Consistent marginals for the spin-1 XXZ chain with off-diagonal exchange

Each site n ∈ ℤ has a spin Sₙ of length 1 (ħ = 1), and

H = Σₙ [SˣₙSˣₙ₊₁ + SʸₙSʸₙ₊₁ + 3 SᶻₙSᶻₙ₊₁ + SᶻₙSˣₙ₊₁ + SˣₙSᶻₙ₊₁].

Bound the ground-state energy per site, e, by requiring a cluster's density matrix to look translation invariant.

Gaps and percentages come from the printed, rounded numbers, unless stated otherwise.

On S₁S₂S₃, sharing each term equally among its copies gives

K = (1/2) (Sˣ₁Sˣ₂ + Sʸ₁Sʸ₂ + Sˣ₂Sˣ₃ + Sʸ₂Sʸ₃ + Sᶻ₁Sˣ₂ + Sˣ₁Sᶻ₂ + Sᶻ₂Sˣ₃ + Sˣ₂Sᶻ₃) + (3/2) (Sᶻ₁Sᶻ₂ + Sᶻ₂Sᶻ₃),

whose translates add up to H. The lowest of the 27 levels of K is −3.5097. So e ≥ −3.5097 (bounds are verified and rounded outwards). Averaged over translations, the true state has the same reduced density matrix (marginal) on S₁S₂ and S₂S₃, and minimizing ⟨K⟩ under that condition raises the bound to −3.4894. To see what matters, each row below requires one more operator to have the same mean on all its copies in the cluster. Each was picked for its gain and simplicity, from up to 13 tried at that step.

operator | copies' means in the previous optimal density matrix | e ≥ | part of the full gain so far | lost if only this row is dropped (from unrounded values)
(Sˣₙ)² | 0.557, 0.577, 0.557 | −3.5085 | 6% | 22%
SᶻₙSˣₙ₊₁ | −0.294, −0.314 | −3.5082 | 7% | 39%
(Sᶻₙ)² | 0.912, 0.905, 0.915 | −3.5054 | 21% | 41%
SˣₙSˣₙ₊₁ + SʸₙSʸₙ₊₁ | −0.335, −0.384 | −3.5020 | 38% | 6%
(Sˣₙ)²(Sᶻₙ₊₁)² | 0.508, 0.501 | −3.50001 | 48% | 3%
(Sˣₙ)²(Sˣₙ₊₁)² | 0.348, 0.346 | −3.5000 | 48% | 0.4%
(Sᶻₙ)²(Sˣₙ₊₁)² | 0.504, 0.506 | −3.4997 | 49% | 1%

The multipliers of these conditions add terms that cancel between translates. Rounded, they give the certificate

K′ = 0.65 (Sˣ₁Sˣ₂ + Sʸ₁Sʸ₂) + 0.35 (Sˣ₂Sˣ₃ + Sʸ₂Sʸ₃) + 1.5 Sᶻ₁Sᶻ₂ + 1.5 Sᶻ₂Sᶻ₃ + 0.5 (Sᶻ₁Sˣ₂ + Sˣ₁Sᶻ₂) + 0.5 (Sᶻ₂Sˣ₃ + Sˣ₂Sᶻ₃) − 0.5 (Sˣ₁)² + 0.95 (Sˣ₂)² − 0.45 (Sˣ₃)² + 0.5 Sᶻ₁Sˣ₂ − 0.5 Sᶻ₂Sˣ₃ + 0.3 (Sᶻ₁)² − 1.65 (Sᶻ₂)² + 1.35 (Sᶻ₃)² + 0.4 (Sˣ₁)²(Sᶻ₂)² − 0.4 (Sˣ₂)²(Sᶻ₃)² + 0.1 (Sˣ₁)²(Sˣ₂)² − 0.1 (Sˣ₂)²(Sˣ₃)² − 0.3 (Sᶻ₁)²(Sˣ₂)² + 0.3 (Sᶻ₂)²(Sˣ₃)².

The lowest of the 27 levels of K′ is −3.49993. So e ≥ −3.5000. The last row's −3.4997 uses the multipliers before rounding, and the full −3.4894 uses all the conditions, in separate certificates.

Matrix-product states of bond dimension χ give e ≤ −3.4758 (χ = 2) and −3.4761 (χ = 4 to 32). The best product state found has −3.4142, so the correlation energy is about 0.0619. The table's three lower bounds impose no condition, equal means for the terms of H, and equal marginals. The gap from the third to −3.4761 is given relative to the correlation energy.

cluster | states | no condition | terms of H | marginals | gap | time
S₁S₂ | 9 | −3.751 | −3.751 | −3.751 | 444% | 0.02 s
S₁S₂S₃ | 27 | −3.5097 | −3.5097 | −3.4894 | 21% | 0.03 s
S₁…S₄ | 81 | −3.4992 | −3.4801 | −3.4794 | 5.3% | 0.2 s

Hence −3.4794 ≤ e ≤ −3.4761. The lower bound comes from the marginals on S₁…S₄, by a separate certificate that is not printed. On S₁…S₄, operators outside H close 18% of the gap left at −3.4801.

uncertified mean (a selection) | optimum on 3 spins | on 4 | trial state
SˣₙSˣₙ₊₁ + SʸₙSʸₙ₊₁ | −0.333 | −0.304 | −0.290
SᶻₙSᶻₙ₊₁ | −0.844 | −0.848 | −0.849
SᶻₙSˣₙ₊₁ + SˣₙSᶻₙ₊₁ | −0.624 | −0.632 | −0.639
(Sˣₙ)² | 0.567 | 0.575 | 0.575
SᶻₙSˣₙ₊₁ | −0.312 | −0.316 | −0.319
(Sᶻₙ)² | 0.911 | 0.915 | 0.917
(Sˣₙ)²(Sᶻₙ₊₁)² | 0.509 | 0.515 | 0.516
(Sˣₙ)²(Sˣₙ₊₁)² | 0.333 | 0.345 | 0.342

The optimum has entropy under 0.01 bits on S₁S₂S₃ but 1.11 on S₁S₂, a drop that no translation-invariant state can have. On S₁…S₄ the drop is 1.1 bits.

With coefficient g on O = SᶻₙSˣₙ₊₁ + SˣₙSᶻₙ₊₁, equal marginals within S₁…S₄ and freshly optimized trial states with χ ≤ 16 give:

g | e ≥ | e ≤ | product state | gap | ⟨O⟩ at the optimum | in the trial state
0.25 | −3.150 | −3.138 | −3.031 | 11% | −0.199 | −0.207
0.5 | −3.2219 | −3.2138 | −3.1180 | 8.5% | −0.376 | −0.387
1 | −3.4794 | −3.4761 | −3.4142 | 5.3% | −0.632 | −0.639
1.5 | −3.83541 | −3.83452 | −3.80278 | 2.8% | −0.779 | −0.781
2 | −4.24791 | −4.24772 | −4.23607 | 1.6% | −0.864 | −0.865